Ar¹⁶⁺, 1s² ¹S: a two-sided bound from the variance of an open-shell trial state

Electrons 1 and 2 move around a fixed nucleus of charge 18. Their distances from it are a and b, and from each other u, and ∇ acts on the coordinates of both. E is the lowest level with orbital angular momentum 0 and even parity whose spatial part is symmetric in 1 and 2. In units of 1/18 bohr and 324 hartree
  H = −∇²/2 + V, with V = −1/a − 1/b + 1/(18u).
The task is to bound E from both sides, without a basis set.

The configurations are |a − b| ≤ u ≤ a + b. The cosines of the triangle's angles at 1, 2 and the nucleus are c₁ = (a² + u² − b²)/(2au), c₂ = (b² + u² − a²)/(2bu) and c = (a² + b² − u²)/(2ab). States of this symmetry are ψ = F(a, b, u) + F(b, a, u). With Δ = ∇²,
  |∇a|² = 1, |∇b|² = 1, |∇u|² = 2, ∇a·∇b = 0, ∇a·∇u = c₁, ∇b·∇u = c₂, Δa = 2/a, Δb = 2/b, Δu = 4/u.
Hψ has the same form, with F replaced by VF − ΔF/2.

Let E₊ be the next level of this symmetry, or the start of its continuum if there is none. On these states (H − E)(H − E₊) ≥ 0, as no level lies between. For a trial state with ⟨H⟩ < E₊ and variance σ² = ⟨H²⟩ − ⟨H⟩², that gives
  ⟨H⟩ − σ²/(E₊ − ⟨H⟩) ≤ E ≤ ⟨H⟩ (Temple's inequality).
E₊ may be replaced by a proved lower bound that is still above ⟨H⟩, but not by a variational estimate, which is too high. So first bound E₊ from below.

Leaving out the repulsion can only lower each level. In what is left, K = −∇²/2 − 1/a − 1/b, the electrons move independently in hydrogen-like orbitals of energy −1/(2n²). Its lowest states of this symmetry are 1s², 1s2s, 1s3s and so on, so this alone gives E₊ ≥ −5/8 ≈ −0.625. From here on, proved bounds are rounded outwards at each step, starting from unrounded values. The final window comes from the printed bounds, as does its share of the binding energy, which is rounded up.

To keep part of the repulsion, use Bazley's projection. For orthonormal states |i⟩ and the matrix U with entries ⟨i|u|j⟩, Cauchy–Schwarz gives 1/u ≥ Σ|i⟩(U⁻¹)ᵢⱼ⟨j|. Take the N lowest states of K. Then H is above an operator that is K + U⁻¹/18 on their span, and K on the rest.
  state | level of K | its row of U, up to the diagonal
  1s² | −1 | 2.1875
  1s2s | −5/8 | −0.6371, 6.1705
E₊ is at least the smaller of the N × N matrix's second eigenvalue and the first level of K that is left out.
  N | second eigenvalue | first level left out
  2 | −0.616 | −0.556
With the exact U, N = 2 proves E₊ ≥ −0.616.

Now take F = P exp(−S), with S = αa + βb, where α < β, so that electron 1 is the outer one. Then
  VF − ΔF/2 = (WP + ∇S·∇P − ΔP/2) exp(−S), with W = V + ΔS/2 − |∇S|²/2 = (α − 1)/a + (β − 1)/b + 1/(18u) − α²/2 − β²/2.
The variance is the squared norm of (H − ⟨H⟩)ψ for a normalized ψ. Minimizing σ² itself can drift to the higher, more diffuse levels, where it is smaller. A large variational calculation, which is no part of the proof, puts E near e = −0.966 (computed), so minimize ⟨(H − e)²⟩ = σ² + (⟨H⟩ − e)² instead.
Each round shows how much of the variance lies in a few regions, which are set from that calculation, but chooses its term by scanning a fixed list of 37 terms for P. Any that push α too low or above 0.94β are set aside. The best of the rest, one of the next four and a few drawn at random are shortlisted and optimized more precisely, and the best of them is kept. The tables leave out near-ties with it. For each state that is kept, P is optimized again after S is rounded. These rounds are only computed, and the last state is then treated rigorously.

The outer orbital has no radial nodes, so start with S = 0.9a + 1.07b and P = 1.
Then ⟨H⟩ ≈ −0.96565 and σ² ≈ 5.9×10⁻⁴. Temple's correction is about 5.9×10⁻⁴/0.35 ≈ 0.0017.

Round 1. Of six regions, which may overlap, those with the most variance are:
  region | probability | share of σ²
  u < 0.8 | 7% | 80%
  max(a, b) < 1 | 10% | 49%
  c > 0.8 | 10% | 76%
Some shortlisted terms have these values of ∇S·∇g − Δg/2:
  g = au²: −6a − u²/a − 2uc₁ + αu² + 2αauc₁ + 2βauc₂
  g = a² + b² − u²: 2αa + 2βb − 2αuc₁ − 2βuc₂
  g = u/(2 + u): −2/(u(2 + u)) + αc₁/(2 + u) + βc₂/(2 + u) + 4/(2 + u)² − αuc₁/(2 + u)² − βuc₂/(2 + u)² − 2u/(2 + u)³
With all the parameters optimized again for each shortlisted term:
  term | its coefficient | ⟨(H − e)²⟩
  au² | 0.00047 | 5.60×10⁻⁴
  a² + b² − u² | −0.0025 | 5.01×10⁻⁴
  u/(2 + u) | 0.065 | 5.57×10⁻⁵
  au/(2 + u) | 0.060 | 1.40×10⁻⁴
  (a² + b² − u²)/(1 + a + b)² | −0.040 | 4.30×10⁻⁴
Keep u/(2 + u). Rounded, S = 0.926a + 1.057b and P = 1 + 0.065u/(2 + u).
Then ⟨H⟩ ≈ −0.965728 and σ² ≈ 5.6×10⁻⁵. Temple's correction is about 5.6×10⁻⁵/0.35 ≈ 1.6×10⁻⁴.

Round 2. Of six regions, which may overlap, those with the most variance are:
  region | probability | share of σ²
  u < 0.8 | 6% | 31%
  min(a, b) < 0.4 | 9% | 32%
  max(a, b) < 1 | 10% | 31%
Some shortlisted terms have these values of ∇S·∇g − Δg/2:
  g = b²/(1 + a + b)²: −3/(1 + a + b)² + 2βb/(1 + a + b)² + 2b²/(a(1 + a + b)³) + 6b/(1 + a + b)³ − 2αb²/(1 + a + b)³ − 2βb²/(1 + a + b)³ − 6b²/(1 + a + b)⁴
  g = bu: −2b/u − u/b − c₂ + βu + αbc₁ + βbc₂
  g = abu: −2ab/u − au/b − bu/a − ac₂ − bc₁ + αbu + βau + αabc₁ + βabc₂
With all the parameters optimized again for each shortlisted term:
  term | its coefficient | ⟨(H − e)²⟩
  u²/(1 + a + b) | 0.0042 | 4.29×10⁻⁵
  b²/(1 + a + b)² | 0.031 | 5.18×10⁻⁵
  bu | 0.0039 | 1.67×10⁻⁵
  abu | 0.00092 | 2.64×10⁻⁵
Keep bu. Rounded, S = 0.92a + 1.069b and P = 1 + 0.055u/(2 + u) + 0.004bu.
Then ⟨H⟩ ≈ −0.965755 and σ² ≈ 1.7×10⁻⁵. Temple's correction is about 1.7×10⁻⁵/0.35 ≈ 4.9×10⁻⁵.

Round 3. Of six regions, which may overlap, those with the most variance are:
  region | probability | share of σ²
  u < 0.8 | 6% | 36%
  min(a, b) < 0.4 | 9% | 31%
  max(a, b) < 1 | 10% | 33%
Some shortlisted terms have these values of ∇S·∇g − Δg/2:
  g = au: −2a/u − u/a − c₁ + αu + αac₁ + βac₂
  g = u³: −12u + 3αu²c₁ + 3βu²c₂
  g = u: −2/u + αc₁ + βc₂
  g = bu²: −6b − u²/b − 2uc₂ + βu² + 2αbuc₁ + 2βbuc₂
With all the parameters optimized again for each shortlisted term:
  term | its coefficient | ⟨(H − e)²⟩
  (a² + b² − u²)/(1 + a + b)² | no gain (meaning under about 1%)
  au | −0.0042 | 1.08×10⁻⁵
  bu/(1 + a + b)² | 0.014 | 1.62×10⁻⁵
  u³ | −0.00015 | 1.22×10⁻⁵
  u | 0.0016 | 1.64×10⁻⁵
  bu² | −0.00036 | 1.40×10⁻⁵
Keep au. Rounded, S = 0.906a + 1.082b and P = 1 + 0.055u/(2 + u) + 0.008bu − 0.004au.
Then ⟨H⟩ ≈ −0.965759 and σ² ≈ 1.1×10⁻⁵. Temple's correction is about 1.1×10⁻⁵/0.35 ≈ 3.1×10⁻⁵.

Round 4. Of six regions, which may overlap, those with the most variance are:
  region | probability | share of σ²
  u < 0.8 | 6% | 43%
  max(a, b) < 1 | 10% | 33%
  c > 0.8 | 10% | 29%
Some shortlisted terms have these values of ∇S·∇g − Δg/2:
  g = a³: 3αa² − 6a
  g = ab: −a/b − b/a + αb + βa
With all the parameters optimized again for each shortlisted term:
  term | its coefficient | ⟨(H − e)²⟩
  a³ | no gain
  abu | −0.00065 | 8.32×10⁻⁶
  ab | 0.00090 | 1.06×10⁻⁵
  u³ | −0.000082 | 9.90×10⁻⁶
  au² | −0.00022 | 9.66×10⁻⁶
Keep abu. Rounded, S = 0.905a + 1.084b and P = 1 + 0.051u/(2 + u) + 0.012bu − 0.006au − 0.0007abu.
Then ⟨H⟩ ≈ −0.9657595 and σ² ≈ 8.4×10⁻⁶. Temple's correction is about 8.4×10⁻⁶/0.35 ≈ 2.4×10⁻⁵.

Round 5. Of six regions, which may overlap, those with the most variance are:
  region | probability | share of σ²
  u < 0.8 | 6% | 47%
  max(a, b) < 1 | 10% | 35%
  c > 0.8 | 10% | 35%
Some shortlisted terms have these values of ∇S·∇g − Δg/2:
  g = a²: 2αa − 3
  g = b/(1 + a + b): −1/(b(1 + a + b)) + β/(1 + a + b) + 2/(1 + a + b)² + b/(a(1 + a + b)²) − αb/(1 + a + b)² − βb/(1 + a + b)² − 2b/(1 + a + b)³
  g = 1/(1 + a + b)²: 2/(a(1 + a + b)³) + 2/(b(1 + a + b)³) − 2α/(1 + a + b)³ − 2β/(1 + a + b)³ − 6/(1 + a + b)⁴
With all the parameters optimized again for each shortlisted term:
  term | its coefficient | ⟨(H − e)²⟩
  a² | 0.0034 | 5.60×10⁻⁶
  b/(1 + a + b) | −0.022 | 5.94×10⁻⁶
  1/(1 + a + b)² | 0.0075 | 6.24×10⁻⁶
  a³ | 0.00045 | 6.65×10⁻⁶
Keep a². Rounded, S = 0.92a + 1.074b and P = 1 + 0.053u/(2 + u) + 0.015bu − 0.009au − 0.0011abu + 0.0035a².
Then ⟨H⟩ ≈ −0.9657612 and σ² ≈ 5.6×10⁻⁶. Temple's correction is about 5.6×10⁻⁶/0.35 ≈ 1.6×10⁻⁵.

Round 6. Of six regions, which may overlap, those with the most variance are:
  region | probability | share of σ²
  u < 0.8 | 6% | 47%
  max(a, b) < 1 | 10% | 33%
  c > 0.8 | 10% | 37%
Some shortlisted terms have these values of ∇S·∇g − Δg/2:
  g = a: α − 1/a
  g = a⁴: 4αa³ − 10a²
With all the parameters optimized again for each shortlisted term:
  term | its coefficient | ⟨(H − e)²⟩
  a | 0.085 | 4.39×10⁻⁶
  bu/(1 + a + b)² | 0.024 | 4.50×10⁻⁶
  (a − b)²/(1 + a + b)² | 0.0025 | 5.23×10⁻⁶
  a⁴ | 0.000025 | 5.41×10⁻⁶
Keep a. Rounded, S = a + 1.075b and P = 1 + 0.054u/(2 + u) + 0.0298bu − 0.0227au − 0.001abu + 0.008a² + 0.081a.
Then ⟨H⟩ ≈ −0.9657611 and σ² ≈ 4.4×10⁻⁶. Temple's correction is about 4.4×10⁻⁶/0.35 ≈ 1.3×10⁻⁵.

Round 7. Of six regions, which may overlap, those with the most variance are:
  region | probability | share of σ²
  u < 0.8 | 6% | 38%
  max(a, b) < 1 | 10% | 31%
  c > 0.8 | 10% | 28%
Some shortlisted terms have these values of ∇S·∇g − Δg/2:
  g = b: β − 1/b
With all the parameters optimized again for each shortlisted term:
  term | its coefficient | ⟨(H − e)²⟩
  b/(1 + a + b) | −0.010 | 4.25×10⁻⁶
  b | 0.076 | 3.89×10⁻⁶
  bu/(1 + a + b)² | 0.015 | 4.09×10⁻⁶
  (a² + b² − u²)/(1 + a + b) | no gain
Keep b. Rounded, S = 1.02a + 1.1b and P = 1 + 0.055u/(2 + u) + 0.03bu − 0.0225au − 0.00083abu + 0.0146a² + 0.059a + 0.066b.
Then ⟨H⟩ ≈ −0.9657614 and σ² ≈ 3.9×10⁻⁶. Temple's correction is about 3.9×10⁻⁶/0.35 ≈ 1.1×10⁻⁵.

Round 8. Of six regions, which may overlap, those with the most variance are:
  region | probability | share of σ²
  u < 0.8 | 6% | 34%
  max(a, b) < 1 | 10% | 27%
  c > 0.8 | 10% | 29%
Some shortlisted terms have these values of ∇S·∇g − Δg/2:
  g = ab²: −3a − b²/a + αb² + 2βab
  g = b/(1 + a + b)²: −1/(b(1 + a + b)²) + β/(1 + a + b)² + 4/(1 + a + b)³ + 2b/(a(1 + a + b)³) − 2αb/(1 + a + b)³ − 2βb/(1 + a + b)³ − 6b/(1 + a + b)⁴
With all the parameters optimized again for each shortlisted term:
  term | its coefficient | ⟨(H − e)²⟩
  (a² + b² − u²)/(1 + a + b)² | −0.0012 | 3.83×10⁻⁶
  (a − b)/(2 + u) | 0.27 | 2.57×10⁻⁶
  ab² | 0.00084 | 3.75×10⁻⁶
  b/(1 + a + b)² | −0.012 | 3.76×10⁻⁶
  b/(1 + a + b) | −0.0081 | 3.82×10⁻⁶
  (a − b)²/(2 + u) | 0.013 | 2.62×10⁻⁶
Keep (a − b)/(2 + u). Rounded, S = a + 1.1b and P = 1 + 0.054u/(2 + u) + 0.0147bu − 0.0073au − 0.001abu + 0.011a² − 0.029a + 0.136b + 0.26(a − b)/(2 + u).
Then ⟨H⟩ ≈ −0.9657619 and σ² ≈ 2.6×10⁻⁶. Temple's correction is about 2.6×10⁻⁶/0.35 ≈ 7.4×10⁻⁶.

Round 9. Of six regions, which may overlap, those with the most variance are:
  region | probability | share of σ²
  u < 0.8 | 6% | 34%
  max(a, b) > 3 | 13% | 24%
  c > 0.8 | 10% | 28%
With all the parameters optimized again for each shortlisted term:
  term | its coefficient | ⟨(H − e)²⟩
  b(a² + b² − u²)/(1 + a + b)³ | −0.014 | 1.98×10⁻⁶
  b/(1 + a + b)² | −0.011 | 2.45×10⁻⁶
  au/(2 + u) | no gain
  u | 0.0049 | 1.58×10⁻⁶
Keep u. Rounded, S = 0.85a + 1.14b and P = 1 + 0.043u/(2 + u) + 0.00376bu − 0.0004au − 0.00071abu + 0.003a² − 0.091a + 0.09b + 0.114(a − b)/(2 + u) + 0.0049u.
Then ⟨H⟩ ≈ −0.9657623 and σ² ≈ 1.6×10⁻⁶. Temple's correction is about 1.6×10⁻⁶/0.35 ≈ 4.6×10⁻⁶.
In one more round, ⟨(H − e)²⟩ falls below the search's tolerance, and the search stops without keeping that state.

For the last state kept, quadrature with rigorous error bounds gives ⟨H⟩ ≈ −0.965762342 and σ² ≤ 1.58×10⁻⁶. Temple's correction is at most 1.58×10⁻⁶/0.349 ≤ 4.53×10⁻⁶, which proves −0.96576688 ≤ E ≤ −0.96576234.

The window is 4.5×10⁻⁶ wide, at most 9.8×10⁻⁶ of the binding energy below the continuum at −0.5.